Vibrational levels v = 0 to 7 of ¹³⁷Ba²H⁻

The ¹Σ⁺ state of ¹³⁷Ba²H⁻, not rotating, is modelled in cm⁻¹ on the whole line by

H = −8.493 d²/dx² + V, V = 14520y² − 700y³ − 700y⁴ + 900y⁵ + 1700y⁶, y = 1 − e⁻ˣ < 1.

Here x = 1(r − 2.346) for a bond length r in Å, and the reduced mass 1.9849 u gives the kinetic coefficient K = 8.493. V was fitted to CCSD(T)/def2-TZVPPD energies from 1.87 to 3.33 Å (rms error 2 cm⁻¹ about its unrounded minimum) and made to keep a single well outside that range; the rounded numbers define H.

Enclose the eigenvalues E₀ < … < E₇. Could a single Morse curve have these 8 levels? All claims are about this model, not about experiment.

Bounds, including derived ones and any figure marked "at least", are rounded outwards (lower ones down, upper ones up). Unless stated otherwise, widths and differences come from the printed numbers.

A lower bound on E₇ from a trial function needs one on E₈ first. The Morse curve M = 14500(y − 0.004)² − 21 lies under V, since V − M ≈ 20.77 + 116y + 20y² − 700y³ − 700y⁴ + 900y⁵ + 1700y⁶ is never negative for y ≤ 1 (Sturm's theorem). Its levels, 699.043(v + ½) − 8.493(v + ½)² − 21, are lower bounds by the min–max principle: E₀ ≥ 326.3, E₁ ≥ 1008.4, E₂ ≥ 1673.5, E₃ ≥ 2321.6, E₄ ≥ 2952.7, E₅ ≥ 3566.8, E₆ ≥ 4163.9, E₇ ≥ 4744.0 and E₈ ≥ 5307.2.

As trial functions take φ_v = exp(−(40.57 − v)x − 41.2e⁻ˣ) L_v^(81.14 − 2v)(82.4e⁻ˣ), with L a Laguerre polynomial. They are the eigenfunctions of a Morse curve close to 14416(y − 0.00316)², and their mean energies ε and variances σ² are rational. Kato's inequalities, ε − σ²/(β − ε) ≤ E_v ≤ ε + σ²/(ε − α) for E_(v−1) ≤ α < ε < β ≤ E_(v+1), pass each level's best bound so far to its neighbour. Going down, the first step is 4758.3906 − 202.44/(5307.2 − 4758.3906) for E₇. Going up from E₀ ≤ 348.749, the first step is 1031.8710 + 123.46/683.122 for E₁.

v | ε | σ² | lower | upper
0 | 348.7485 | 61.18 | 348.658 | 348.749
1 | 1031.8710 | 123.46 | 1031.685 | 1032.052
2 | 1696.4320 | 107.92 | 1696.265 | 1696.595
3 | 2342.9715 | 80.633 | 2342.843 | 2343.097
4 | 2971.9910 | 74.450 | 2971.869 | 2972.110
5 | 3583.9548 | 97.341 | 3583.791 | 3584.114
6 | 4179.2905 | 143.05 | 4179.043 | 4179.531
7 | 4758.3906 | 202.44 | 4758.021 | 4758.741

Lehmann's method uses all functions at once: if (H − λ)(H − 5307.2) is negative on a j-dimensional space, at least j levels lie between λ and 5307.2, and as at most 8 lie below that, E_(8−j) > λ. Take exp(−(33.57 + k)x − 41.2e⁻ˣ) for k = 0, …, N − 1, which span φ₀ to φ₇ at N = 8. With Ritz values from above, the widths for some of the levels, in parts per million of the fundamental (683.2 cm⁻¹), are as follows. The first row is the table above, and the others are taken before rounding. Only the first row's time includes optimizing the exponents.

functions | E₀ | E₁ | E₃ | E₅ | E₆ | E₇ | time
one each | 130 | 540 | 370 | 470 | 710 | 1100 | 800 ms
N = 8 | <0.001 | 0.0017 | 2.8 | 55 | 110 | 410 | 10 ms
N = 12 | <0.001 | <0.001 | 0.0016 | 0.37 | 3.8 | 30 | 20 ms
N = 16 | <0.001 | <0.001 | <0.001 | <0.001 | <0.001 | 0.21 | 20 ms

For v = 2 and 3, ε is provably below E_v (by up to 0.023), so the mean alone would have been a false upper bound. The best of these enclosures for ¹³⁷Ba²H⁻, rounded outwards, are:

v | E_v | E_v − 2E_(v−1) + E_(v−2)
0 | [348.66314, 348.66315] | –
1 | [1031.86755, 1031.86756] | –
2 | [1696.45480, 1696.45481] | [−18.61718, −18.61714]
3 | [2342.98638, 2342.98639] | [−18.05569, −18.05565]
4 | [2971.98391, 2971.98392] | [−17.53407, −17.53403]
5 | [3583.92639, 3583.92640] | [−17.05507, −17.05503]
6 | [4179.24863, 4179.24864] | [−16.62026, −16.62022]
7 | [4758.34091, 4758.34106] | [−16.22998, −16.22980]

A Morse spectrum has equal second differences, so these levels are not one. Extrapolating it from the lowest three gives 21E₂ − 35E₁ + 15E₀ for v = 7. That lies in [4740.13330, 4740.13401], and is too low by at least 18 cm⁻¹.

Gaps and ratios use the printed bounds unless stated. Intermediate decimals and uncertified values are each rounded from full precision.